A few dressed operators in place of all of T1 and T2: one C=N bond and one lone pair of the molecule C1=NCC1 with its C1–N bond stretched to 1.70 Å

The molecule C₃H₅N (SMILES C1=NCC1, with its heavy atoms numbered from the left), with its C1–N bond stretched from 1.28 to 1.70 Å. We keep 6 electrons in 5 delocalized RHF/6-31G orbitals, named by their main parts, and freeze the other 24. Filled in the mean field: 1 = sp(N) + σ(C1–N), 2 = sp(N) − σ(C1–N), 3 = π(C1–N). Empty: 4 = π*(C1–N), 5 = σ*(C1–N).

H = Σ h_pq E_pq + ½ Σ (pq|rs)(E_pq E_rs − δ_qr E_ps), where E_pq = a_p†a_q + b_p†b_q, and a and b annihilate up and down electrons. Our bounds are for this finite model, defined by these rounded integrals, with h_pq = h_qp, (pq|rs) = (qp|rs) = (rs|pq) and all others zero. All energies are in millihartree.
h11 = −3312, h22 = −2886, h33 = −2539, h44 = −2301, h55 = −2495, h12 = −70, h15 = 340, h25 = −239, h34 = 436
(11|11) = 653, (11|22) = 549, (11|33) = 477, (11|44) = 452, (11|55) = 564, (22|22) = 570, (22|33) = 445, (22|44) = 436, (22|55) = 524, (33|33) = 440, (33|44) = 439, (33|55) = 464, (44|44) = 482, (44|55) = 487, (55|55) = 608
(12|12) = 118, (13|13) = 64, (14|14) = 38, (15|15) = 103, (23|23) = 27, (24|24) = 27, (25|25) = 126, (34|34) = 158, (35|35) = 21, (45|45) = 29
(11|12) = 25, (11|15) = −115, (11|25) = 52, (11|34) = −117, (22|12) = 51, (22|15) = −34, (22|25) = 71, (22|34) = −95, (33|15) = −43, (33|25) = 20, (33|34) = −57, (44|12) = −24, (44|15) = −10, (44|25) = −22, (44|34) = 6, (55|12) = −49, (55|15) = −47, (55|25) = −5, (55|34) = −31
(12|15) = −20, (12|25) = 80, (12|34) = −79, (13|14) = −37, (13|23) = 7, (13|24) = −29, (13|35) = −8, (13|45) = 27, (14|23) = −20, (14|24) = 12, (14|35) = 18, (14|45) = −5, (15|25) = −63, (15|34) = 81, (23|24) = −9, (23|35) = −4, (23|45) = −15, (24|35) = −11, (24|45) = −11, (25|34) = −108

Can we bound the energy E of the lowest singlet to within 0.7 with a few well-chosen sums of cubic operators? The variational 2-RDM (two-electron reduced density matrix) lower bound, or bootstrap, is a semidefinite program. Its unknowns are the one- and two-body moments (expectation values), and it minimizes ⟨H⟩ under conditions that the true state meets. The moments that it finds, the minimizer, need not be those of any state. They can be taken real, and averaged over spin rotations and the changes of orbitals' signs that leave H unchanged. We start with the sum rules ⟨N⟩ = 6, ⟨E_pq N⟩ = 6⟨E_pq⟩ and ⟨S²⟩ = 0, and with ⟨O†O⟩ ≥ 0 for every O that removes two electrons (the P condition), adds two (Q) or moves one (G). The three-index conditions T1 and T2 are large, so we impose them only on a few chosen operators, such as eigenvectors of their matrices at the current minimizer. Each can give a separate inequality, or a row of a small matrix, which covers their combinations too. At each step we try further conditions, shortlist them by their results, and from that list keep the cheapest that meets the target, or else the cheapest that gains at least half as much as the best.

For orbital 1, say, α1 = a1†a1, β1 = b1†b1, α1′ = 1 − α1, n1 = E11, m1 = 2 − n1, S1 is its spin, and z1 and d1 project on zero and double occupation. A configuration lists the number of electrons in each orbital. The upper bound comes from a trial state, here the lowest singlet eigenvector, at −10454.87. Its main configurations, with their weights rounded down, are 22200 88.2%, 22020 6.1%, 21111 2.0%, 20202 0.85%, 12111 0.78%, 22110 0.55%. Numbers are computed in floating point unless they are called proved. Proved bounds are rounded outwards. Unproved energies and gains can be off by 1 in their last digit, as we round them so that they add up. Working uses the printed numbers, an expectation value given without working uses the unrounded moments, and a 0 may be a small number rounded.

Step 1. P, Q and G give −10460.32, which leaves a gap of 5.45. We show a few of the moments, rounded, in units of 10⁻⁴. We mostly pick ones that differ a lot from the trial state's, or that a test below depends on.
moment | meaning | trial state | minimizer
d4 | π*(C1–N) doubly occupied | 673 | 757
m3 | holes in π(C1–N) | 1667 | 1780
n4 | electrons in π*(C1–N) | 1686 | 1811
m3n4 | holes in π(C1–N) times electrons in π*(C1–N) | 2977 | 3263
E43² | a pair from π(C1–N) to π*(C1–N) | −4823 | −5063
E52E34 | electrons from orbital 2 to σ*(C1–N) and from π*(C1–N) to π(C1–N) | −925 | −1126
E52E43 | electrons from orbital 2 to σ*(C1–N) and from π(C1–N) to π*(C1–N) | 2565 | 2901
Against the trial state, the minimizer changes the terms of H that move no electrons by +7.5. Among the others, it saves most on moving two electrons from orbital 2 and π(C1–N) to π*(C1–N) and σ*(C1–N) (−6.7), then a pair from π(C1–N) to π*(C1–N) (−3.8), then a pair from orbital 1 to σ*(C1–N) (−2.5).

Erdahl's T1 condition is ⟨O†O + OO†⟩ ≥ 0 for any sum O of products of three annihilators. The three-body terms cancel. T2 is like T1, but for products of a creator followed by two annihilators.
We count one eigenvector for each spin multiplet, and mark the quartets with a star. T1's lowest eigenvalues are −70, −65, −44, −26, −18, −15. T2's lowest eigenvalues are −128, −118, −96, −90, −88, −77. The lowest eigenvector of T2 begins 0.51 a4†b4a3 + 0.40 a3†a4b3 + 0.37 b4†b4b3 − 0.25 a3†b4a3 + 0.20 a4†b4a4. These terms carry 66% of its weight, and on their own give ⟨O†O + OO†⟩ = 559, so the small terms are what makes it negative.

To find the numbered tests, we scan thousands of simple three-index inequalities at the minimizer, and pick a few that it breaks, favouring short ones with a large estimated gain.

(1) This tests the amplitude for moving two electrons from orbital 2 and π*(C1–N) to π(C1–N) and σ*(C1–N) with the T1 operators u = b3a4a5, v = a2a3b4 and w = a2a4b4, writing (u,v) for ⟨u†v + vu†⟩.
(u,u) = ⟨β3α4α5 + β3′α4′α5′⟩ = ⟨½ m3 − ¼ m3n4 − ¼ m3n5 + ¼ n4n5 − ⅓ S3·S4 − ⅓ S3·S5 + ⅓ S4·S5⟩ = ½(1780) − ¼(3263) − ¼(432) + ¼(463) − ⅓(−176) − ⅓(86) + ⅓(−133) ≈ 68
(v,v) = ⟨α2α3β4 + α2′α3′β4′⟩ = ⟨½ n4 + ¼ m2m3 − ¼ m2n4 − ¼ m3n4 + ⅓ S2·S3 − ⅓ S2·S4 − ⅓ S3·S4⟩ = ½(1811) + ¼(312) − ¼(362) − ¼(3263) + ⅓(−89) − ⅓(61) − ⅓(−176) ≈ 86
(w,w) = ⟨α2α4β4 + α2′α4′β4′⟩ = ⟨½ m2 + d4 − ½ m2n4⟩ = ½(550) + 757 − ½(362) = 851
(u,v) = 0
(u,w) = ⟨−a5†b3†b4a2⟩ = ⟨−⅙ E32E54 − ⅓ E52E34⟩ = −⅙(967) − ⅓(−1126) ≈ 214
(v,w) = ⟨−a4†a3α2′ + a4†a3β4⟩ = ⟨½ E43n4 − ⅙ E43m2 − ⅙ E42E23⟩ = ½(−384) − ⅙(−7) − ⅙(−9) ≈ −189
For O = 5u − 4v − 2w, (O,O) = 25(68) + 16(86) + 4(851) − 40(0) − 20(214) + 16(−189) = −824, which is impossible. The trial state gives 1013. Mixing in 824/1837 ≈ 45% of the trial state would repair it, so alone it can close at most that much of the gap.

T2′ extends T2 by letting each of its two squares add its own single annihilators, on any of the same orbitals, to O. Three sets in braces give the orbitals for each of O's three factors. Eigenvectors halfway to the trial state are taken at the mean of its moments and the minimizer's. Hastings's perturbative operators are [T, a_p] for empty p and [T†, a_p] for filled p, where T = ½ Σ (pi|qj) E_pi E_qj/(ε_i + ε_j − ε_p − ε_q), over filled i, j and empty p, q, has the double excitations of first-order perturbation theory, and ε is the diagonal of the Fock matrix.
A condition's cost is its number of Lagrange multipliers: one for an equation or inequality, and r(r + 1)/2 for each spin block with r rows, which makes 1000 for P, Q and G. Its gain is the rise in the bound when we add it and solve again.
condition | cost | gain
lowest T1 eigenvector | 1 | 0.67
lowest T2 eigenvector | 1 | 1.09
(1) alone | 1 | 0.14
4 lowest T1 eigenvectors as separate inequalities | 4 | 1.08
4 lowest T2 eigenvectors as separate inequalities | 4 | 1.21
8 lowest T2 eigenvectors as separate inequalities | 8 | 1.32
4 lowest T1 eigenvectors as one matrix | 10 | 1.08
4 lowest T1 eigenvectors halfway to the trial state as one matrix | 10 | 1.08
4 lowest T2 eigenvectors as one matrix | 10 | 1.28
T1 on {4}{2,5}{3,4} | 24 | 0.45
T2′ on the commutators [H, a_p] | 120 | 0.00
T2′ on the perturbative operators | 120 | 0.01
We keep the lowest T2 eigenvector, and the gap falls to 4.36.

Step 2.
moment | meaning | trial state | minimizer
d5 | σ*(C1–N) doubly occupied | 193 | 217
S2·S5 | spin correlation of orbital 2 and σ*(C1–N) | −123 | −156
S3·S5 | spin correlation of π(C1–N) and σ*(C1–N) | 68 | 102
E51² | a pair from orbital 1 to σ*(C1–N) | −1099 | −1346
E52E43 | electrons from orbital 2 to σ*(C1–N) and from π(C1–N) to π*(C1–N) | 2565 | 2859

T1's lowest eigenvalues are −47, −39, −36, −30, −16, −14. T2's lowest eigenvalues are −87, −81, −77, −71, −62, −54*. The lowest eigenvector of T2 begins 0.48 a3†a5b3 + 0.31 a5†b5a5 − 0.26 a4†b4a2 + 0.26 b5†b4b3 + 0.25 a4†b5a3. These terms carry 52% of its weight, and on their own give ⟨O†O + OO†⟩ = 74.

(2) This tests the spins and occupations of orbital 2, π*(C1–N) and σ*(C1–N) with the T2 operators u = b5†a4a5, v = b2†a2a4 and w = b1†a1a4.
(u,u) = ⟨α4α5β5′ + α4′α5′β5⟩ = ⟨½ n5 − d5 + ⅔ S4·S5⟩ = ½(746) − 217 + ⅔(−146) ≈ 59
(v,v) = ⟨α2β2′α4 + α2′β2α4′⟩ = ⟨½ m2 − z2 + ⅔ S2·S4⟩ = ½(543) − 126 + ⅔(67) ≈ 190
(w,w) = ⟨α1β1′α4 + α1′β1α4′⟩ = ⟨½ m1 − z1 + ⅔ S1·S4⟩ = ½(231) − 55 + ⅔(30) = 80.5
(u,v) = ⟨a2†b5†b2a5⟩ = ⟨−⅔ S2·S5⟩ = −⅔(−156) = 104
(u,w) = ⟨a1†b5†b1a5⟩ = ⟨−⅔ S1·S5⟩ = −⅔(−34) ≈ 22.7
(v,w) = ⟨−a1†b2†b1a2⟩ = ⟨⅔ S1·S2⟩ = ⅔(−33) = −22
For O = 5u − 3v − 2w, (O,O) = 25(59) + 9(190) + 4(80.5) − 30(104) − 20(22.7) + 12(−22) = −331, which is impossible. The trial state gives 61. So alone it can close at most 331/392 ≈ 84% of the gap.

To search for good orbitals for a type of condition, we estimate the gains of many choices, solve with up to three of the most promising, and list the best. Other candidates may just take the orbitals of a numbered test. In all we solve with 11 conditions, and list 10.
condition | cost | gain
lowest T1 eigenvector | 1 | 0.25
lowest T2 eigenvector | 1 | 0.37
(2) alone | 1 | 0.24
4 lowest T1 eigenvectors as separate inequalities | 4 | 0.35
4 lowest T2 eigenvectors as separate inequalities | 4 | 0.42
4 lowest T1 eigenvectors as one matrix | 10 | 0.39
4 lowest T1 eigenvectors halfway to the trial state as one matrix | 10 | 0.41
4 lowest T2 eigenvectors as one matrix | 10 | 0.45
4 lowest T2 eigenvectors in one matrix with those kept | 15 | 0.69
T2 on {1,5}†{3}{3,4} | 24 | 0.21
We keep the lowest T2 eigenvector, and the gap falls to 3.99.

Step 3.
moment | meaning | trial state | minimizer
S2·S5 | spin correlation of orbital 2 and σ*(C1–N) | −123 | −168
S3·S4 | spin correlation of π(C1–N) and π*(C1–N) | −189 | −233
S3·S5 | spin correlation of π(C1–N) and σ*(C1–N) | 68 | 94
E51² | a pair from orbital 1 to σ*(C1–N) | −1099 | −1340
E52E43 | electrons from orbital 2 to σ*(C1–N) and from π(C1–N) to π*(C1–N) | 2565 | 2958

T1's lowest eigenvalues are −32, −28, −27, −22, −19, −18. T2's lowest eigenvalues are −63, −60, −56, −48, −45, −42. The lowest eigenvector of T2 begins 0.49 a3†a5b3 − 0.38 b5†b4b3 + 0.31 a5†b5a5 − 0.26 a3†b5a3 − 0.25 a5†b4a3. These terms carry 61% of its weight, and on their own give ⟨O†O + OO†⟩ = 596.

(3) This tests the spins and occupations of π(C1–N), π*(C1–N) and σ*(C1–N) with the T2 operators u = b3†a3a4, v = b5†a4a5 and w = b4†a3a4.
(u,u) = ⟨α3β3′α4 + α3′β3α4′⟩ = ⟨½ m3 − z3 + ⅔ S3·S4⟩ = ½(1683) − 653 + ⅔(−233) ≈ 33
(v,v) = ⟨α4α5β5′ + α4′α5′β5⟩ = ⟨½ n5 − d5 + ⅔ S4·S5⟩ = ½(742) − 211 + ⅔(−134) ≈ 71
(w,w) = ⟨α3α4β4′ + α3′α4′β4⟩ = ⟨½ n4 − d4 + ⅔ S3·S4⟩ = ½(1713) − 672 + ⅔(−233) ≈ 29.2
(u,v) = ⟨a3†b5†b3a5⟩ = ⟨−⅔ S3·S5⟩ = −⅔(94) ≈ −63
(u,w) = ⟨b4†b3α3′ − b4†b3α4⟩ = ⟨−½ E43n4 + ½ E43m3⟩ = −½(−331) + ½(−327) = 2
(v,w) = ⟨a5†b4†b5a3⟩ = ⟨⅙ E43n5 + ⅓ E53E45⟩ = ⅙(7) + ⅓(53) ≈ 18.8
For O = 3u + 2v − w, (O,O) = 9(33) + 4(71) + 29.2 + 12(−63) − 6(2) − 4(18.8) = −233, which is impossible. The trial state gives 74. So alone it can close at most 233/307 ≈ 76% of the gap.

We solve with 12 conditions, and list 10.
condition | cost | gain
lowest T1 eigenvector | 1 | 0.15
(3) alone | 1 | 0.05
4 lowest T1 eigenvectors as separate inequalities | 4 | 0.29
4 lowest T2 eigenvectors as separate inequalities | 4 | 0.33
8 lowest T1 eigenvectors as separate inequalities | 8 | 0.59
4 lowest T1 eigenvectors as one matrix | 10 | 0.30
4 lowest T2 eigenvectors as one matrix | 10 | 0.35
4 lowest T2 eigenvectors in one matrix with those kept | 21 | 0.36
8 lowest T2 eigenvectors as one matrix | 36 | 1.02
T2 on {1,5}†{3,4}{3,4} | 39 | 0.08
We keep the 8 lowest T1 eigenvectors as separate inequalities, and the gap falls to 3.40.

Step 4.
moment | meaning | trial state | minimizer
n5 | electrons in σ*(C1–N) | 682 | 744
m1n5 | holes in orbital 1 times electrons in σ*(C1–N) | 313 | 361
m2n5 | holes in orbital 2 times electrons in σ*(C1–N) | 740 | 800
S2·S5 | spin correlation of orbital 2 and σ*(C1–N) | −123 | −165
E52E43 | electrons from orbital 2 to σ*(C1–N) and from π(C1–N) to π*(C1–N) | 2565 | 2981
Against the trial state, the minimizer changes the terms of H that move no electrons by +3.4. Among the others, it saves most on moving two electrons from orbital 2 and π(C1–N) to π*(C1–N) and σ*(C1–N) (−8.2).

T1's lowest eigenvalues are −19, −17, −13, −8.8, −7.4, −6.3. T2's lowest eigenvalues are −45, −41, −37, −35, −31, −28. The lowest eigenvector of T2 begins 0.51 b4†b4b3 + 0.26 a3†b4a4 + 0.26 a4†a4b3 + 0.25 a4†b4a3 − 0.24 a4†b4a4. These terms carry 52% of its weight, and on their own give ⟨O†O + OO†⟩ = 216.

(4) This tests the amplitude for moving a pair from orbital 2 to σ*(C1–N) with the T1 operators u = a1a5b5, v = a2a5b5 and w = a1a2b2.
(u,u) = ⟨α1α5β5 + α1′α5′β5′⟩ = ⟨½ m1 + d5 − ½ m1n5⟩ = 126
(v,v) = ⟨α2α5β5 + α2′α5′β5′⟩ = ⟨½ m2 + d5 − ½ m2n5⟩ = 70
(w,w) = ⟨α1α2β2 + α1′α2′β2′⟩ = ⟨1 − ½ m1 − m2 + z2 + ½ m1m2⟩ = 9498
(u,v) = ⟨−a2†a1 + a2†a1α5 + a2†a1β5⟩ = ⟨−½ E21 + ½ E21n5⟩ = 85
(u,w) = ⟨a5†b5†b2a2⟩ = ⟨½ E52²⟩ = −1016
(v,w) = ⟨−a5†b5†b2a1⟩ = ⟨−½ E51E52⟩ = −450
For O = 14u − 9v + w, (O,O) = 196(126) + 81(70) + 9498 − 252(85) + 28(−1016) − 18(−450) = −1904, which is impossible. The trial state gives 2948. So alone it can close at most 1904/4852 ≈ 39% of the gap.

condition | cost | gain
(4) alone | 1 | 0.05
4 lowest T1 eigenvectors as separate inequalities | 4 | 0.13
4 lowest T2 eigenvectors as separate inequalities | 4 | 0.41
8 lowest T2 eigenvectors as separate inequalities | 8 | 0.46
4 lowest T1 eigenvectors as one matrix | 10 | 0.15
4 lowest T1 eigenvectors halfway to the trial state as one matrix | 10 | 0.11
4 lowest T2 eigenvectors as one matrix | 10 | 0.46
4 lowest T2 eigenvectors in one matrix with those kept | 21 | 0.69
4 lowest T1 eigenvectors in one matrix with those kept | 78 | 0.31
We keep the 4 lowest T2 eigenvectors as separate inequalities, and the gap falls to 2.99.

Step 5.
moment | meaning | trial state | minimizer
m2 | holes in orbital 2 | 495 | 538
S2·S5 | spin correlation of orbital 2 and σ*(C1–N) | −123 | −145
S3·S4 | spin correlation of π(C1–N) and π*(C1–N) | −189 | −230
E42E53 | electrons from orbital 2 to π*(C1–N) and from π(C1–N) to σ*(C1–N) | −225 | −536
E51E43 | electrons from orbital 1 to σ*(C1–N) and from π(C1–N) to π*(C1–N) | −1391 | −1522

T1's lowest eigenvalues are −28, −15, −13, −11, −8.9, −7.1. T2's lowest eigenvalues are −48, −39, −35, −33, −31, −31. The lowest eigenvector of T2 begins 0.40 a5†b4a3 − 0.38 a3†a5b3 − 0.36 a5†b5a5 + 0.27 a3†b5a3 + 0.27 b5†b4b3. These terms carry 58% of its weight, and on their own give ⟨O†O + OO†⟩ = 670.

condition | cost | gain
lowest T1 eigenvector | 1 | 0.10
4 lowest T1 eigenvectors as separate inequalities | 4 | 0.16
4 lowest T2 eigenvectors as separate inequalities | 4 | 0.37
4 lowest T1 eigenvectors as one matrix | 10 | 0.16
4 lowest T2 eigenvectors as one matrix | 10 | 0.37
T1 on {3}{2,5}{3,4} | 24 | 0.00
8 lowest T2 eigenvectors as one matrix | 29 | 0.52
4 lowest T2 eigenvectors in one matrix with those kept | 55 | 0.54
4 lowest T1 eigenvectors in one matrix with those kept | 78 | 0.34
We keep the 4 lowest T2 eigenvectors as separate inequalities, and the gap falls to 2.62.

Step 6.
moment | meaning | trial state | minimizer
m3 | holes in π(C1–N) | 1667 | 1806
n4 | electrons in π*(C1–N) | 1686 | 1833
z3 | π(C1–N) empty | 663 | 723
S4·S5 | spin correlation of π*(C1–N) and σ*(C1–N) | −134 | −169
E43² | a pair from π(C1–N) to π*(C1–N) | −4823 | −5045

T1's lowest eigenvalues are −16, −13, −9.6, −6.2, −4.8, −4.2. T2's lowest eigenvalues are −28, −27, −25, −23, −20, −19. The lowest eigenvector of T2 begins 0.38 a1†b2a2 − 0.26 a4†b4a1 + 0.24 a4†a5b3 + 0.24 a4†b4a2 − 0.24 a4†a5b4. These terms carry 38% of its weight, and on their own give ⟨O†O + OO†⟩ = 120.

(5) This tests the amplitude for moving an electron from π(C1–N) to π*(C1–N) with the T2 operators u = b5†a4a5, v = b3†a3a4 and w = b5†a3a5.
(u,u) = ⟨α4α5β5′ + α4′α5′β5⟩ = ⟨½ n5 − d5 + ⅔ S4·S5⟩ = ½(737) − 214 + ⅔(−169) ≈ 42
(v,v) = ⟨α3β3′α4 + α3′β3α4′⟩ = ⟨½ m3 − z3 + ⅔ S3·S4⟩ = ½(1806) − 723 + ⅔(−179) ≈ 61
(w,w) = ⟨α3α5β5′ + α3′α5′β5⟩ = ⟨½ n5 − d5 + ⅔ S3·S5⟩ = ½(737) − 214 + ⅔(81) = 208.5
(u,v) = ⟨a3†b5†b3a5⟩ = ⟨−⅔ S3·S5⟩ = −⅔(81) = −54
(u,w) = ⟨a4†a3α5 − a4†a3β5⟩ = ⟨−⅙ E43n5 − ⅓ E53E45⟩ = −⅙(37) − ⅓(37) = −18.5
(v,w) = ⟨−a4†b5†b3a5⟩ = ⟨−⅙ E43n5 − ⅓ E53E45⟩ = −⅙(37) − ⅓(37) = −18.5
For O = 7u + 6v + w, (O,O) = 49(42) + 36(61) + 208.5 + 84(−54) + 14(−18.5) + 12(−18.5) = −554.5, which is impossible. The trial state gives 453. So alone it can close at most 554.5/1007.5 ≈ 55% of the gap.

condition | cost | gain
(5) alone | 1 | 0.00
4 lowest T1 eigenvectors as separate inequalities | 4 | 0.07
4 lowest T2 eigenvectors as separate inequalities | 4 | 0.14
7 lowest T1 eigenvectors as separate inequalities | 7 | 0.08
4 lowest T1 eigenvectors as one matrix | 10 | 0.13
4 lowest T2 eigenvectors as one matrix | 10 | 0.16
4 lowest T2 eigenvectors halfway to the trial state as one matrix | 10 | 0.13
4 lowest T1 eigenvectors in one matrix with those kept | 78 | 0.19
4 lowest T2 eigenvectors in one matrix with those kept | 105 | 0.48
We keep the 4 lowest T2 eigenvectors in one matrix with those kept, and the gap falls to 2.14.

We stop here, at our limit of six steps.

These six additions cost 123, and fall short of the target. Leaving out each addition in turn would lose 0.00, 0.00, 0.23, 0.00, 0.00 and 0.48. For comparison, P, Q and G would leave 2.93 with all of T1 at a cost of 875, or 0.71 with all of T2′ at a cost of 10455.

For the conditions that we kept, the Lagrange multipliers write H as a constant plus terms with nonnegative expectation values (a sum-of-squares certificate, too long to print). Rounding them and the trial state, checking in exact arithmetic and rounding the result outwards proves −10457.02 ≤ E ≤ −10454.87.
Evaluating the certificate in the trial state shows where the remaining gap is, rounded so as to add up: 0.01 in P, 0.31 in Q, 1.10 in G, 0.12 in step 3's addition and 0.60 in step 6's addition. The other conditions have under 0.01 each.